Casimir inequalities for a spin-(½, ½, 1, 1) Heisenberg strip with four sites, one square, three pentagons and one pendant spin per cell

Each cell n ∈ ℤ has spins aₙ, bₙ, cₙ and dₙ of lengths ½, ½, 1 and 1 (ħ = 1), and

H = Σₙ [aₙ·bₙ + aₙ·dₙ + cₙ·aₙ₊₁ + cₙ·cₙ₊₁ + dₙ·dₙ₊₁ + 2 dₙ·cₙ₊₁].

Bound the ground-state energy per cell, e, in exact rationals by adding angular momenta.

Bounds and percentage ranges are rounded outwards (lower ends down, upper ends up), but a fraction's decimal after ≈ is rounded to the nearest. The gap and percentages come from the printed bounds.

Averaged over n, let x = ⟨aₙ·bₙ⟩, y = ⟨aₙ·dₙ + cₙ·aₙ₊₁⟩/2, z = ⟨cₙ·cₙ₊₁ + dₙ·dₙ₊₁⟩/2 and u = ⟨dₙ·cₙ₊₁⟩, so that e = x + 2y + 2z + 2u. A block here is two groups of spins, with one coupling inside each and one between them. The pairs in a group of total length A add up to [A(A + 1) − Σs(s + 1)]/2, and groups of lengths A ≥ B have a scalar product in [−B(A + 1), AB]. A block's lowest level, averaged over its images under the lattice's symmetries, is a linear inequality on the means, and a linear program combines these.

Single bonds give x ≥ −3/4, y ≥ −1, z ≥ −2 and u ≥ −2, so e ≥ −3/4 − 2 − 4 − 4 = −43/4 = −10.75.

Blocks of three spins:
- a₁·(b₁ + d₁) ≥ −½×(3/2 + 1), so x + y ≥ −5/4 (the last optimum had −7/4).
- a₂·(c₁ + d₂) ≥ −½×(2 + 1), so y ≥ −3/4 (was −1).
- c₂·(c₁ + d₁) ≥ −1×(2 + 1), so z + u ≥ −3 (was −4).
Then e = (x + y) + y + 2(z + u) ≥ −5/4 − 3/4 − 6 = −8. An optimal point is x = −1/2, y = −3/4, z = −3/2, u = −3/2.

Blocks of four spins:
- c₂·(c₁ + d₁ + a₃) ≥ −1×(5/2 + 1), so y + z + u ≥ −7/2 (was −15/4).
Then e = (x + y) + (y + z + u) + (z + u) ≥ −5/4 − 7/2 − 3 = −31/4 = −7.75. An optimal point is x = −3/4, y = −1/2, z = −1, u = −2. Such blocks of five or six gain nothing in x, y, z and u alone.

Bring in the uncoupled p = ⟨cₙ·dₙ⟩ and q = ⟨aₙ·cₙ + dₙ·aₙ₊₁⟩/2, which must cancel in the end:
- With c₁ + d₁ + a₂ of length ½, 3/2 or 5/2, 5 c₂·(c₁ + d₁ + a₂) + 2 (c₁·d₁ + c₁·a₂ + d₁·a₂) is at least −5 − 4 = −9, −25/2 − 1 = −27/2 or −35/2 + 4 = −27/2, so 2y + 5z + 5u + 2p + 7q ≥ −27/2.
- With c₁ + a₂ of length ½ or 3/2, −3 d₁·(c₁ + a₂) + 2 c₁·a₂ is at least −3/2 − 2 = −7/2 or −9/2 + 1 = −7/2, so 2y − 3p − 3q ≥ −7/2.
- With c₂ + d₂ of length 0, 1 or 2, 2 (d₁ + c₃)·(c₂ + d₂) + 3 c₂·d₂ is at least 0 − 6 = −6, −6 − 3 = −9 or −12 + 3 = −9, so 4z + 4u + 3p ≥ −9.
Then e = (1/7)x + (6/7)(x + y) + (6/35)(2y + 5z + 5u + 2p + 7q) + (2/5)(2y − 3p − 3q) + (2/7)(4z + 4u + 3p) ≥ −3/28 − 15/14 − 81/35 − 7/5 − 18/7 = −209/28 ≈ −7.4643. An optimal point is x = −3/4, y = −1/2, z = −20/21, u = −40/21, p = 17/21, q = 1/42.

Bring in the uncoupled r = ⟨aₙ·cₙ₊₁ + dₙ·aₙ₊₂⟩/2 and t = ⟨dₙ·cₙ₊₂⟩, which must cancel in the end:
- With d₁ + a₂ + c₃ of length ½, 3/2 or 5/2, 5 d₂·(d₁ + a₂ + c₃) + 2 (d₁·a₂ + d₁·c₃ + a₂·c₃) is at least −5 − 4 = −9, −25/2 − 1 = −27/2 or −35/2 + 4 = −27/2, so 5y + 5z + 5u + 2q + 2r + 2t ≥ −27/2.
- c₂·(c₁ + d₁ + c₃) ≥ −1×(3 + 1), so 2z + u ≥ −4.
- With d₁ + c₂ of length 0, 1 or 2, −2 a₂·(d₁ + c₂) + d₁·c₂ is at least 0 − 2 = −2, −1 − 1 = −2 or −2 + 1 = −1, so u − 4q ≥ −2.
- With d₁ + a₂ of length ½ or 3/2, −3 c₃·(d₁ + a₂) + 2 d₁·a₂ is at least −3/2 − 2 = −7/2 or −9/2 + 1 = −7/2, so 2q − 3r − 3t ≥ −7/2.
Then e = (1/2)x + (1/2)(x + y) + (3/10)(5y + 5z + 5u + 2q + 2r + 2t) + (1/4)(2z + u) + (1/4)(u − 4q) + (1/5)(2q − 3r − 3t) ≥ −3/8 − 5/8 − 81/20 − 1 − 1/2 − 7/10 = −29/4 = −7.25. An optimal point is x = −3/4, y = −1/2, z = −5/4, u = −3/2, p = 2/3, q = 1/8, r = 1/4, t = 1.

All two-group blocks of up to six among nine consecutive spins (ordered a₁, b₁, c₁, d₁, a₂, …), with 21 unknowns, give e ≥ −7.0963 from 21 inequalities, a separate certificate that is not printed. The uncoupled p, q, r and t were picked with hindsight, by trying subsets of the means in this program's certificate.

From above, take products of blocks in which two groups at full length are coupled to their least total spin. The projection theorem gives the moments, and a bond between blocks has their product. Periods of 1 and 2 cells were searched.
- Single spins, repeated every two cells: point a₁, a₂, c₂, d₂ up and b₁, c₁, d₁, b₂ down. Then x = −1/4, y = (−2×1/2 + 2×1/2)/4 = 0, z = −1 and u = −1, so e ≤ −17/4 = −4.25.
- Pairs, repeated every cell: couple a₁ with b₁ to a singlet, so that ⟨a₁·b₁⟩ = −3/4; couple d₁ with c₂ to a singlet, so that ⟨d₁·c₂⟩ = −2. Then x = −3/4, y = 0, z = 0 and u = −2, so e ≤ −19/4 = −4.75.
- Up to five spins, repeated every two cells: couple a₁ with b₁ to a singlet, so that ⟨a₁·b₁⟩ = −3/4; likewise a₂ with b₂; couple d₁ + c₃ (spin 2) with c₂ + d₂ (spin 2) to a singlet, so that, for example, ⟨d₁·c₂⟩ = −3/2. Then x = −3/4, y = 0, z = (2×0 − 2×3/2)/4 = −3/4 and u = −3/2, so e ≤ −21/4 = −5.25.

Numerically, locally translation-invariant density matrices on 9 spins certify e ≥ −6.478 (2 s for the best cluster tried), and a matrix-product state of bond dimension 32 certifies e ≤ −6.155 (3 s). The gap between the rational bounds −7.0963 (from all two-group blocks) and −21/4 is 1.85, about 30% of |e| ≈ 6.155. By the numerical bounds, the rational lower bound's own error is 33 to 51% of that gap.

The matrix-product state has x = −0.6935, y = −0.2040, z = −0.9408, u = −1.5865, p = 0.7587, q = 0.0143, r = 0.1449 and t = 0.7895 (uncertified). Its excess over −29/4, which includes its own error, is the sum of each inequality's slack times its multiplier:

inequality | slack | multiplier | product
x ≥ −3/4 | 0.0565 | 1/2 | 0.0283
x + y ≥ −5/4 | 0.3525 | 1/2 | 0.1763
5y + 5z + 5u + 2q + 2r + 2t ≥ −27/2 | 1.7409 | 3/10 | 0.5223
2z + u ≥ −4 | 0.5319 | 1/4 | 0.1330
u − 4q ≥ −2 | 0.3563 | 1/4 | 0.0891
2q − 3r − 3t ≥ −7/2 | 0.7254 | 1/5 | 0.1451

These products, from the rounded means, add up to 1.0941.

With coupling J on the u bonds, e = x + 2y + 2z + Ju. Keep to coupled pairs. Other blocks then matter too:
- a₂·(c₁ + b₂ + d₂) ≥ −½×(5/2 + 1), so x + 2y ≥ −7/4.
- c₂·(c₁ + a₃ + c₃) ≥ −1×(5/2 + 1), so y + 2z ≥ −7/2.

J | optimal x, y, z, u | e ≥
0 to 1 | −3/4, −1/2, −3/2, −1 | −19/4 − J
1 to 4 | −3/4, −1/2, −1, −2 | −15/4 − 2J